A particle in a wavy disc with the harmonics 2, 3 and 6

A hard wall follows (0.8ρ cos t, ρ sin t), with ρ = 1 + 0.15 cos 2t + 0.1 cos 3t + 0.02 cos 6t. Bound the lowest eigenvalue λ of the continuum −∇² inside.

Bounds, including those on the sums u and v, are rounded outwards (lower ones down, upper ones up). Percentages come from the printed bounds.

The area is 0.81316π, so Faber–Krahn gives λ ≥ 7.111. In polar coordinates, these two sums solve −∇²ψ = k²ψ exactly, for k = 2.68 and 2.75:

u = J₀(2.68r) + 0.02 J₁(2.68r) cos θ + 0.09 J₂(2.68r) cos 2θ + 0.57 J₃(2.68r) cos 3θ − 0.13 J₄(2.68r) cos 4θ − 1.6 J₅(2.68r) cos 5θ + 2.7 J₆(2.68r) cos 6θ
v = J₀(2.75r) + 0.02 J₁(2.75r) cos θ + 0.17 J₂(2.75r) cos 2θ + 0.52 J₃(2.75r) cos 3θ − 0.34 J₄(2.75r) cos 4θ − 1.3 J₅(2.75r) cos 5θ + 3.1 J₆(2.75r) cos 6θ

Along the part of the wall that symmetry doesn't repeat, with each term rounded to four decimals and left out if that gives zero:

t | r, θ | u on the wall | v on the wall
0° | 1.016, 0.0° | −0.1525 + 0.0087 + 0.0424 + 0.1472 − 0.0127 − 0.0455 + 0.0182 = 0.0058 | −0.1826 + 0.0082 + 0.0811 + 0.1412 − 0.0360 − 0.0413 + 0.0241 = −0.0053
15° | 0.978, 18.5° | −0.1072 + 0.0088 + 0.0332 + 0.0772 − 0.0031 + 0.0017 − 0.0053 = 0.0053 | −0.1383 + 0.0084 + 0.0636 + 0.0742 − 0.0088 + 0.0016 − 0.0071 = −0.0064
30° | 0.901, 35.8° | −0.0056 + 0.0084 + 0.0123 − 0.0344 + 0.0069 + 0.0268 − 0.0077 = 0.0067 | −0.0378 + 0.0081 + 0.0237 − 0.0332 + 0.0195 + 0.0244 − 0.0102 = −0.0055
45° | 0.842, 51.3° | 0.0799 + 0.0068 − 0.0080 − 0.0881 + 0.0061 + 0.0045 + 0.0040 = 0.0052 | 0.0479 + 0.0067 − 0.0155 − 0.0853 + 0.0174 + 0.0041 + 0.0052 = −0.0195
60° | 0.806, 65.2° | 0.1325 + 0.0047 − 0.0226 − 0.0853 + 0.0009 − 0.0134 + 0.0043 = 0.0211 | 0.1011 + 0.0046 − 0.0439 − 0.0827 + 0.0026 − 0.0122 + 0.0057 = −0.0248
75° | 0.790, 77.9° | 0.1573 + 0.0024 − 0.0310 − 0.0499 − 0.0036 − 0.0127 − 0.0013 = 0.0612 | 0.1262 + 0.0023 − 0.0604 − 0.0485 − 0.0103 − 0.0117 − 0.0018 = −0.0042
90° | 0.830, 90.0° | 0.0968 − 0.0360 − 0.0064 − 0.0059 = 0.0485 | 0.0650 − 0.0698 − 0.0184 − 0.0079 = −0.0311
105° | 0.929, 102.1° | −0.0438 − 0.0021 − 0.0365 + 0.0725 − 0.0063 + 0.0267 − 0.0033 = 0.0072 | −0.0757 − 0.0020 − 0.0703 + 0.0699 − 0.0179 + 0.0243 − 0.0044 = −0.0761
120° | 0.997, 114.8° | −0.1298 − 0.0038 − 0.0272 + 0.1365 + 0.0019 + 0.0347 + 0.0141 = 0.0264 | −0.1605 − 0.0036 − 0.0522 + 0.1311 + 0.0054 + 0.0316 + 0.0186 = −0.0296
135° | 0.970, 128.7° | −0.0961 − 0.0059 − 0.0091 + 0.1204 + 0.0098 − 0.0085 + 0.0087 = 0.0193 | −0.1274 − 0.0056 − 0.0174 + 0.1158 + 0.0280 − 0.0078 + 0.0115 = −0.0029
150° | 0.901, 144.2° | −0.0056 − 0.0084 + 0.0123 + 0.0344 + 0.0069 − 0.0268 − 0.0077 = 0.0051 | −0.0378 − 0.0081 + 0.0237 + 0.0332 + 0.0195 − 0.0244 − 0.0102 = −0.0041
165° | 0.863, 161.5° | 0.0484 − 0.0102 + 0.0299 − 0.0588 − 0.0020 − 0.0010 − 0.0027 = 0.0036 | 0.0163 − 0.0100 + 0.0579 − 0.0569 − 0.0058 − 0.0009 − 0.0035 = −0.0029
180° | 0.856, 180.0° | 0.0587 − 0.0108 + 0.0372 − 0.1020 − 0.0072 + 0.0212 + 0.0071 = 0.0042 | 0.0267 − 0.0106 + 0.0720 − 0.0987 − 0.0205 + 0.0193 + 0.0094 = −0.0024

A fine grid with a bound on the second derivative proves u ≥ 0.0035 and v ≤ −0.0023 on the whole wall. As v(0) = 1, a nodal domain of v lies inside, so λ ≤ 2.75² = 7.5625. If u were negative somewhere inside, that nodal domain would have the level 2.68², and so by Faber–Krahn an area of at least 0.8051π. For r ≤ 0.1, |Jₘ(x)| ≤ (x/2)ᵐ/m! gives u ≥ J₀(0.268) − 0.004 > 0. The remaining area 0.80316π is too small. So u is positive, and by Barta λ ≥ 2.68² = 7.1824. Linear programs for the coefficients, which must leave a margin for the gaps in the grid, give:

highest order | lower | upper | gap/upper | time
0 | 5.60 | 9.28 | 40% | 0.1 s
1 | 5.73 | 9.01 | 36% | 0.2 s
2 | 5.74 | 8.42 | 32% | 0.2 s
4 | 6.93 | 7.73 | 10% | 0.4 s
7 | 7.26 | 7.51 | 3.3% | 0.5 s
11 | 7.33 | 7.44 | 1.5% | 0.7 s
17 | 7.364 | 7.402 | 0.51% | 1.3 s

The best lower bound, 7.364, beats Faber–Krahn by 3.6%.